The saturation field of the ionic Hubbard model on the Bernal stack of honeycomb lattices

Spin-½ electrons move on an infinite three-dimensional lattice with sites A, B, C and D in each cell. Each cell's bonds, with the far end's cell offset in brackets, are of three types:
  α (in the layers): A–B, B–A(1,0,0), B–A(0,1,0), with t = 1
  β (in the layers): C–D, D–C(1,0,0), D–C(0,1,0), with t = 1
  γ (between layers): B–C, C–B(0,0,1), with t = 0.25
Coordination numbers are 3 for A and D, and 5 for B and C.

  H = −Σ_bonds t T_ij + Σ_sites [U d_i + ε n_i],

with T_ij = Σ_σ (c†_iσ c_jσ + h.c.), n_i = n_i↑ + n_i↓ and d_i = n_i↑ n_i↓. Here U = 8; ε = −1 on A and C; ε = 1 on B and D. There is n = 1 electron per site. A field adds −ω times the total Sᶻ. What is the least ω = ω_c at which the state with all spins up is a ground state?

Bounds are rounded outwards (lower ones down, upper ones up), and Lanczos's values of Δ up. Percentages come from the printed bounds.

A lower bound on ω_c. The polarized state cannot hop, and is an eigenstate of H with energy 0 per site. If one flipped spin changes H by Δ, a dilute gas of them wins for ω < −Δ. Apply −S⁻_A + S⁻_B − S⁻_C + S⁻_D, summed over the cells R with phase exp(ik·R) at k = (0, 0, 0). Lanczos's recursion from this state has the diagonal elements 0, 8, 9668/1209, ≈7.9792, ≈7.9593 and squared couplings 12.25, 1209/98, ≈8.7208, ≈16.221. Numbers marked ≈ are rounded from exact fractions, which the later steps use. Two vectors give Δ = 4 − √(16 + 12.25) ≤ −1.3150, and further ones −1.4948, −1.5159 and −1.5212.
A larger basis has every configuration, up to translation, that H reaches in a few steps from a flip within one site. With 72 of them, the lowest Δ is about −1.495 at k = (0, 0, 0), −1.491 at (0, 0, π/2), −1.481 at (0, 0, π), −1.048 at (0, π, 0), −1.043 at (0, π, π/2), −1.031 at (0, π, π) and −1.207 at (2π/3, 2π/3, 2π/3). At k = (0, 0, 0) the proved bounds are:
steps | configurations | ω_c is at least
1 | 20 | 1.3703
2 | 72 | 1.4952
3 | 184 | 1.5187
4 | 384 | 1.5216
5 | 688 | 1.5220
The flip can also fall apart. A hole at k = (0, 0, 0) changes H by at most −3.4103, and a distant down electron at k = (0, 0, 0) by at most 4.5897, which together prove nothing.

An upper bound. Spread the terms of one cell of H − ωSᶻ − μ Σ n_i over equivalent places in a cluster operator h, or in several (I, II, …). The whole is then a positive sum of symmetric copies of these, so if all spins up is lowest in each, it is an exact ground state. The table has the least ω for which this was proved, with each type of term's total shared equally and with the shares optimized. In equal sharing, each of several clusters counts once for every symmetric copy that it has per cell. Sites are named by position, so B100 is site B of cell (1,0,0).
row | sites | bonds | equal weights | optimized | excess over 1.522 | seconds
(a) | A000 B000; C000 D000; B000 C000 | 1α; 1β; 1γ | 4.804 | 3.732 | 145% | <0.1
(b) | A000 B000 C000; C000 D000 C010 | 1α 1γ; 2β | 4.326 | 3.347 | 120% | 0.1
(c) | B000 C000 D000 A010 | 1α 1β 1γ | 3.356 | 3.356 | 120% | <0.1
(d) | B000 C000 D000 A010 A100 | 2α 1β 1γ | 3.327 | 3.327 | 119% | 0.1
(e) | B000 C000 D000 A010 B010 | 2α 1β 1γ | 3.343 | 3.326 | 119% | 0.3
(f) | B000 C000 D000 A010 B010 C010 | 2α 2β 2γ | 2.694 | 2.694 | 77% | 0.4
(g) | B000 C000 D000 A010 C010 C100 | 1α 3β 1γ | 3.354 | 3.326 | 119% | 0.8
(h) | B000 C000 D000 A010 B010 C010 C100 | 2α 3β 2γ | 2.617 | 2.608 | 71% | 1
(i) | C000 D000 A001 B001 C001 A011 A101 | 3α 1β 2γ | 5.405 | 3.314 | 118% | 2

Row (a), with sites numbered from 1 as listed, has bonds α 12 in I, β 12 in II and γ 12 in III. At ω = 3.74 and μ = 3.454, take
  h on I = −3 T_12 + 8 d_1 + 6.601 d_2 − 4.454 n_1 − 1.919 n_2 − 3.74 Sᶻ_1 − 3.203 Sᶻ_2.
  h on II = −3 T_12 + 6.601 d_1 + 8 d_2 − 3.59 n_1 − 2.454 n_2 − 3.203 Sᶻ_1 − 3.74 Sᶻ_2.
  h on III = −0.5 T_12 + 1.399 d_1 + 1.399 d_2 − 0.535 n_1 − 0.864 n_2 − 0.537 Sᶻ_1 − 0.537 Sᶻ_2.
All spins up has −9.8445, −9.5155 and −1.936. With Sᶻ lower by ½, 1, 3/2, … the lowest levels exceed that by about 1.61, 0.007, 5.19, 6.94 on I; 1.73, 0.007, 5.15, 6.94 on II; 0.44, 0.004, 0.98, 1.07 on III. So ω_c ≤ 3.74. The table's 3.732 has a separate certificate, not shown, with less rounded coefficients.

Row (b) has bonds α 12, γ 23 in I and β 12 23 in II. At ω = 3.35 and μ = 5.495, take
  h on I = −3 T_12 − 0.5 T_23 + 8 d_1 + 8 d_2 + 4.405 d_3 − 6.495 n_1 − 4.495 n_2 − 3.708 n_3 − 3.35 Sᶻ_1 − 3.35 Sᶻ_2 − 0.524 Sᶻ_3.
  h on II = −3(T_12 + T_23)/2 + 3.595(d_1 + d_3)/2 + 8 d_2 − 2.787(n_1 + n_3)/2 − 4.495 n_2 − 2.826(Sᶻ_1 + Sᶻ_3)/2 − 3.35 Sᶻ_2.
All spins up has −18.31 and −10.37. The levels exceed that by about 0.68, 0.004, 0.81, 0.55, 4.86, 7.22 on I; 0.21, 0.002, 0.66, 1.17, 4.57, 6.18 on II. So ω_c ≤ 3.35. The table's 3.347 has a separate certificate.

Row (f) has bonds α 14 45, β 23 36, γ 12 56. At ω = 2.7 and μ = 4, take
  h = −3(T_14 + T_45)/2 − 3(T_23 + T_36)/2 − 0.5(T_12 + T_56)/2 + 8 d_4 + 8(d_1 + d_5)/2 + 8(d_2 + d_6)/2 + 8 d_3 − 5 n_4 − 3(n_1 + n_5)/2 − 5(n_2 + n_6)/2 − 3 n_3 − 2.7 Sᶻ_4 − 2.7(Sᶻ_1 + Sᶻ_5)/2 − 2.7(Sᶻ_2 + Sᶻ_6)/2 − 2.7 Sᶻ_3.
All spins up has −21.4. The levels exceed that by about 1.19, 0.004, 1.27, 0.08, 1.55, 1.10, 2.64, 2.27, 6.12, 6.53, 10.29, 10.80. So ω_c ≤ 2.7. The table's 2.694 has a separate certificate.

Row (h) is best, and equal weights reach only 2.617. Result: 1.522 ≤ ω_c ≤ 2.608. So no larger complex can lie more than 1.086 per flip below the best of the trial states. The upper bound comes from row (h), by a separate certificate that is not shown.